Weighted cluster bounds for the Hubbard model on the square bilayer at n = 1

Spin-½ electrons move on an infinite two-dimensional lattice with sites A and B in each cell. Each cell's bonds, with the far end's cell offset in brackets, are of two types:
  α: A–A(1,0), B–B(1,0), A–A(0,1), B–B(0,1)
  β (between the layers): A–B
Each site has five bonds.

  H = −Σ_bonds t T_ij + Σ_sites (U/2) q_i²,

with T_ij = Σ_σ (c†_iσ c_jσ + h.c.) and q_i = n_i − 1. Here t = 1 and U = 3. There is n = 1 electron per site, and e is the ground-state energy per site. How well do clusters of 2 to 8 sites, and stars, bound e from below?

Bounds are rounded outwards (lower ones down, upper ones up), and levels are rounded down unless marked “about”. Gaps and percentages come from the printed numbers.

Single bonds. Sharing each site's terms equally among its bonds writes H as a sum of two-site operators h.
  α, 4 per cell: h = −T_12 + 0.3(q_1² + q_2²). Its covalent and even ionic singlets form [[0, −2], [−2, 0.6]]. With N = 0 to 4 electrons the lowest levels are 0.6, −0.7, 0.3 − 0.1√409 ≥ −1.7224, −0.7 and 0.6.
  β, 1 per cell: the same h as α.
The minima add, so e ≥ [4 × (−1.7224) − 1.7224]/2 = −4.3060.

Stars. Give each site its own terms and half of each of its bonds. Its neighbours then enter through a single orbital 2, with hopping ½√(Σt²).
  Σt² = 5 × 1², so h = −√1.25 T_12 + 1.5 q_1², with lowest levels 1.5, 0.75 − 0.25√29 ≥ −0.5963, 0.75 − 0.25√89 ≥ −1.6085, 0.75 − 0.25√29 ≥ −0.5963 and 1.5 for N = 0 to 4.
So e ≥ 2 × (−1.6085)/2 = −1.6085.

Upper bounds come from trial states. Uncorrelated sites, filled at random so as to minimize just the on-site terms, have energy 0. A Hartree–Fock state in a doubled cell (local spins up to 0.24, hardly any net spin) gives e ≤ −1.1246. Separate strips holding 4/5 of the bonds, in matrix-product states of bond dimension 50, give e ≤ −0.9623. A gap is the distance from a lower bound to −1.1246, relative to the energy 1.1246 gained over the uncorrelated sites.

Anderson's clusters. Averaging a ground state over the lattice's symmetries keeps its energy and gives equivalent terms equal means. All sites are equivalent. So if a cluster operator h has the same total coefficient, for each type of term, as one cell of H, then 2e = ⟨h⟩, which is at least the lowest level λ of h over all sectors of particle number and Sᶻ. Particle–hole symmetry makes a chemical potential unnecessary. A cluster's means refer to the lowest state of h, or to a mixture if there are several. The table gives the lower bound on e when each total is shared equally, and when the shares are optimized. Sites are named by position, so B10 is site B of cell (1,0).
row | sites | shape | bonds | largest sector | equal weights | optimized | gap | seconds
(a) | A00 B00 A01 | path | 1α 1β | 9 | −3.6301 | −3.4383 | 206% | <0.1
(b) | A00 B00 A01 B01 | 4-ring | 2α 2β | 36 | −3.3209 | −3.3209 | 195% | <0.1
(c) | A00 B00 A01 A10 | star | 2α 1β | 36 | −2.5466 | −2.3424 | 108% | <0.1
(d) | A00 B00 A01 B01 A10 | 4-ring, one dangling site | 3α 2β | 100 | −2.6547 | −2.3396 | 108% | 0.1
(e) | A00 A01 B01 A02 A11 | star | 3α 1β | 100 | −2.1310 | −1.8760 | 67% | <0.1
(f) | A00 B00 A01 B01 A10 B10 | two 4-rings | 4α 3β | 400 | −2.4886 | −2.3323 | 107% | 0.1
(g) | A01 A10 A11 B11 A12 A21 | star | 4α 1β | 400 | −1.9057 | −1.6085 | 43% | 0.2
(h) | A00 B00 A01 B01 A10 B10 A11 | three 4-rings | 6α 3β | 1225 | −2.0151 | −1.8551 | 65% | 0.6
(i) | A01 B01 A10 A11 B11 A12 A21 | 4-ring, three dangling sites | 5α 2β | 1225 | −2.0467 | −1.6085 | 43% | 2
(j) | A00 B00 A01 B01 A10 B10 A11 B11 | six 4-rings | 8α 4β | 4900 | −1.8384 | −1.8384 | 63% | 0.8
(k) | A01 B01 A10 A11 B11 A12 A21 B21 | two 4-rings, two dangling sites | 6α 3β | 4900 | −2.0695 | −1.6085 | 43% | 7
With equal weights (d), (f), (h), (i) and (k) each lose to some smaller cluster. Optimized, (g) with 6 sites beats every equal-weight row. At equal size, optimized (c) beats (b), (e) beats (d), (g) beats (f), (i) beats (h) and (k) beats (j) despite having fewer bonds.

Number the sites as listed, from 1. Row (a) has bonds α 13, β 12. Its optimized weights round to
  h = −4 T_13 − T_12 + 1.96 q_1² − 0.01 q_2² + 1.05 q_3².
With 0, 1, 2, … electrons the lowest levels are about 3.00, −2.63, −6.880, −6.874, −6.880, −2.63, 3.00. The proved minimum gives e ≥ −6.8798/2 = −3.4399. A separate certificate, not shown, has less rounded coefficients, and its own minimum over all particle numbers gives −3.4383.

Row (d) has bonds α 13 15 24, β 12 34. Its optimized weights round to
  h = −1.98 T_13 − 1.98 T_15 − 0.04 T_24 − 0.95 T_12 − 0.05 T_34 + 2.77 q_1² + 0.01 q_2² − 0.02 q_3² − 0.01 q_4² + 0.25 q_5².
The levels are about 3.00, −1.68, −4.55, −4.640, −4.679, −4.679, −4.679, −4.640, −4.55, −1.68, 3.00. The proved minimum gives e ≥ −4.6795/2 ≥ −2.3398. A separate certificate with less rounded coefficients gives −2.3396.

Row (e) has bonds α 12 24 25, β 23. Its optimized weights round to
  h = −4(T_12 + T_24 + T_25)/3 − T_23 + 3 q_2².
The levels are about 3.00, −1.43, −3.752, −3.752, −3.752, −3.752, −3.752, −3.752, −3.752, −1.43, 3.00. The proved minimum gives e ≥ −3.7520/2 = −1.8760.

Row (g) has bonds α 13 23 35 36, β 34. In its certificate, h is the sum over rows of the coefficient times the average of the operators.
operators | equal share | mean at equal shares (uncertified) | optimized coefficient, rounded
q_i², total 3:
  q_1², q_2², q_5², q_6² | 2/3 | 0.16 | 0
  q_3² | 1/6 | 0.46 | 3
  q_4² | 1/6 | 0.16 | 0
The terms that leave no choice add −4(T_13 + T_23 + T_35 + T_36)/4 − T_34.
The levels are about 3.00, −1.19, −3.217, −3.217, −3.217, −3.217, −3.217, −3.217, −3.217, −3.217, −3.217, −1.19, 3.00. The proved minimum gives e ≥ −3.2170/2 = −1.6085. Equal weights let ⟨q_3²⟩ exceed ⟨q_4²⟩ by 0.30, and the optimum brings both to about 0.34.

Reweighting (g) gains 0.2972, or 38% of its gap at equal weights.

The gap 0.4839 of (g) splits among the terms of H by the difference of their uncertified means:
term | coefficient per site | mean in the bound | in the best trial state | part of the gap
T_ij on α bonds | −2 | 0.8480 | 0.6800 | 0.336
T_ij on β bonds | −0.5 | 0.8480 | 0.6917 | 0.078
q_i² | 1.5 | 0.3410 | 0.3875 | 0.070

Result: −1.6085 ≤ e ≤ −1.1246, a gap of 43%. The lower bound comes from the stars, as worked above.